Order of two Bloch levels at Γ in a simple cubic lattice with space group P4₂32

A particle in the infinite continuum has H = −∇² + V, with

V = −0.4 C₁ − 0.5 C₂
C₁ = cos 2x cos y − cos 2x cos z + cyclic
C₂ = sin 3x sin y sin z + cyclic

Lengths are in units of a/2π and energies of (2πħ/a)²/2m, for a cube of side a. Reciprocal vectors G = (h, j, l) have integer entries, and |G|² = h² + j² + l².

At Bloch vector k = (0, 0, 0), sector A is odd under (x, y, z) → (−y + π, −x + π, −z + π) and (x + π, z + π, −y + π). Sector B is even under (−x + π, −z + π, −y + π), and odd under (−x, y, −z). Bound their lowest levels, E_A and E_B, and Δ = E_B − E_A. “+ cyclic” adds the two images, under x → y → z → x, of all the terms before it in its sum.

Bounds are rounded outwards (lower ones down, upper ones up), and each term in a sum's upper bound is rounded up. Percentages and bounds on Δ come from the printed numbers.

Term by term V ≥ −(0.4×6 + 0.5×3) = −3.9, and subdividing the cell proves V ≥ v = −1.61.

Sector A has symmetrized waves of kinetic energy 1, 3, 5, …, of which five are needed.

function | kinetic energy t | mean square
f₁ = cos x + cos y + cos z | 1 | 3/2
f₂ = sin 2x sin y sin z + cyclic | 6 | 3/8
f₃ = cos 3x cos y − cos 3x cos z + cyclic | 10 | 3/2
f₄ = sin 3x sin 2y sin z + sin 3x sin y sin 2z + cyclic | 14 | 3/4
f₅ = sin 4x sin y sin z + cyclic | 18 | 3/8

C₁f₁ = (1/2) f₃
C₂f₁ = (1/2) f₂ + (1/2) f₄ + (1/2) f₅
Vf₁ = −0.25 f₂ − 0.2 f₃ − 0.25 f₄ − 0.25 f₅

So f₁ has energy θ = 1, and squared couplings (after normalization) w₂ = 0.25²/4 = 0.015625, w₃ = 0.2² = 0.04, w₄ = 0.25²/2 = 0.03125 and w₅ = 0.25²/4 = 0.015625. Orthogonal to f₁, H ≥ t + v ≥ 3 − 1.61 = 1.39. By the Schur complement, any E below 1.39 with Σ w/(t + v − E) ≤ θ − E is a lower bound. At E = 0.986 the sum is 0.015625/3.404 + 0.04/7.404 + 0.03125/11.404 + 0.015625/15.404 ≤ 0.0046 + 0.0055 + 0.0028 + 0.0011 = 0.0140, and θ − E = 0.014, so E_A ≥ 0.986. Temple's inequality, with variance Σw = 0.1025 and the second level at least 1.39, gives 1 − 0.1025/0.39 ≥ 0.737. V averages 0 in f₃, so f₁ + u f₃ has energy (1 − 0.4 u + 10 u²)/(1 + u²), and u = 0.022 gives E_A ≤ 0.996.

Sector B starts at t = 1, 2, 2, …, of which nine are needed.

function | t | mean square
g₁ = sin x | 1 | 1/2
g₂ = sin x cos y − sin x cos z | 2 | 1/2
g₃ = cos 2x sin y sin z | 6 | 1/8
g₄ = sin x cos 2y cos z − sin x cos y cos 2z | 6 | 1/4
g₅ = sin 2x cos 2y − sin 2x cos 2z | 8 | 1/2
g₆ = sin 3x cos y − sin 3x cos z | 10 | 1/2
g₇ = sin 3y sin z + sin y sin 3z | 10 | 1/2
g₈ = cos 2x sin 3y sin z + cos 2x sin y sin 3z | 14 | 1/4
g₉ = cos 4x sin y sin z | 18 | 1/8

C₁g₁ = −(1/2) g₂ + g₄ − (1/2) g₅ + (1/2) g₆
C₂g₁ = (1/2) g₃ + (1/2) g₇ − (1/2) g₈ − (1/2) g₉
Vg₁ = 0.2 g₂ − 0.25 g₃ − 0.4 g₄ + 0.2 g₅ − 0.2 g₆ − 0.25 g₇ + 0.25 g₈ + 0.25 g₉

Here θ = 1, and w₂ = 0.2² = 0.04, w₃ = 0.25²/4 = 0.015625, w₄ = 0.4²/2 = 0.08, w₅ = 0.2² = 0.04, w₆ = 0.2² = 0.04, w₇ = 0.25² = 0.0625, w₈ = 0.25²/2 = 0.03125 and w₉ = 0.25²/4 = 0.015625. E must stay below 2 − 1.61 = 0.39. At E = 0.32 the sum is 0.04/0.07 + 0.095625/4.07 + 0.04/6.07 + 0.1025/8.07 + 0.03125/12.07 + 0.015625/16.07 ≤ 0.572 + 0.024 + 0.007 + 0.013 + 0.003 + 0.001 = 0.620, and θ − E = 0.68, so E_B ≥ 0.32. Temple fails, as 0.39 ≤ θ. V averages 0 in g₂, so g₁ + u g₂ has energy (1 + 0.4 u + 2 u²)/(1 + u²), and u = −0.19 gives E_B ≤ 0.97.

So far −0.676 ≤ Δ ≤ −0.016, which already puts B lower. Now let P project on a sector's n functions of least kinetic energy, listed above or not. Ritz's upper bound ignores the rest. Schur's lower bound keeps the couplings to them, but lowers V to −1.61 among them. Aronszajn's lowers W = V + 1.61 ≥ 0 to WP(PWP)⁻¹PW, and also bounds the second level, which Temple's inequality needs.

sector | n | Ritz (upper) | Schur | Aronszajn | Temple | (upper − best lower)/splitting | time
A | 1 | 1.000 | 0.986 | 0.986 | 0.737 | 19% | 5 ms
A | 3 | 1.000 | 0.986 | 0.986 | 0.947 | 19% | 5 ms
A | 7 | 0.9925 | 0.9886 | 0.9886 | 0.9685 | 5.4% | 5 ms
A | 16 | 0.9890789 | 0.9890712 | 0.9890712 | 0.9889955 | 0.011% | 6 ms
A | 37 | 0.98907235 | 0.98907174 | 0.98907174 | 0.98906038 | 0.00084% | 9 ms
B | 1 | 1.00 | 0.32 | 0.35 | no bound | 896% | 4 ms
B | 3 | 0.962 | 0.891 | 0.899 | 0.072 | 87% | 5 ms
B | 7 | 0.958 | 0.903 | 0.906 | 0.625 | 72% | 6 ms
B | 16 | 0.932 | 0.913 | 0.914 | 0.761 | 25% | 8 ms
B | 38 | 0.91748 | 0.91647 | 0.91647 | 0.90029 | 1.4% | 14 ms
B | 87 | 0.9165683 | 0.9165633 | 0.9165633 | 0.9163951 | 0.0069% | 36 ms
B | 195 | 0.91656360 | 0.91656357 | 0.91656357 | 0.91656235 | 4.1×10⁻⁵% | 0.1 s

Hence −0.07250878 ≤ Δ ≤ −0.07250814, and B is lower. Among all the levels at this k (uncertified), E_A is band 7 and E_B is shared by bands 4 to 6.

First-order perturbation theory gives Δ = 0, missing the splitting. Second order gives 1 − 0.015625/5 − 0.04/9 − 0.03125/13 − 0.015625/17 ≈ 0.9891076 for A, which is provably too high, by about 0.049% of |Δ|. For B it gives 1 − 0.04/1 − 0.095625/5 − 0.04/7 − 0.1025/9 − 0.03125/13 − 0.015625/17 ≈ 0.9204489, which is provably too high, by about 5.4% of |Δ|.

Against E_B ≈ 0.9166, at n = 7 the Ritz value, 0.9573, is 0.0407 too high and the Schur bound, 0.9033, is 0.0133 too low. The omitted part of the state has mean kinetic energy 7.4 and mean potential −0.1 (uncertified), where the bound assumes −1.61. Giving every omitted function the least of their kinetic energies, 6, makes the Schur bound 0.8737, which multiplies its error by 3.2. Using the floor −3.9 instead makes the Schur bound 0.8389, which multiplies its error by 5.8.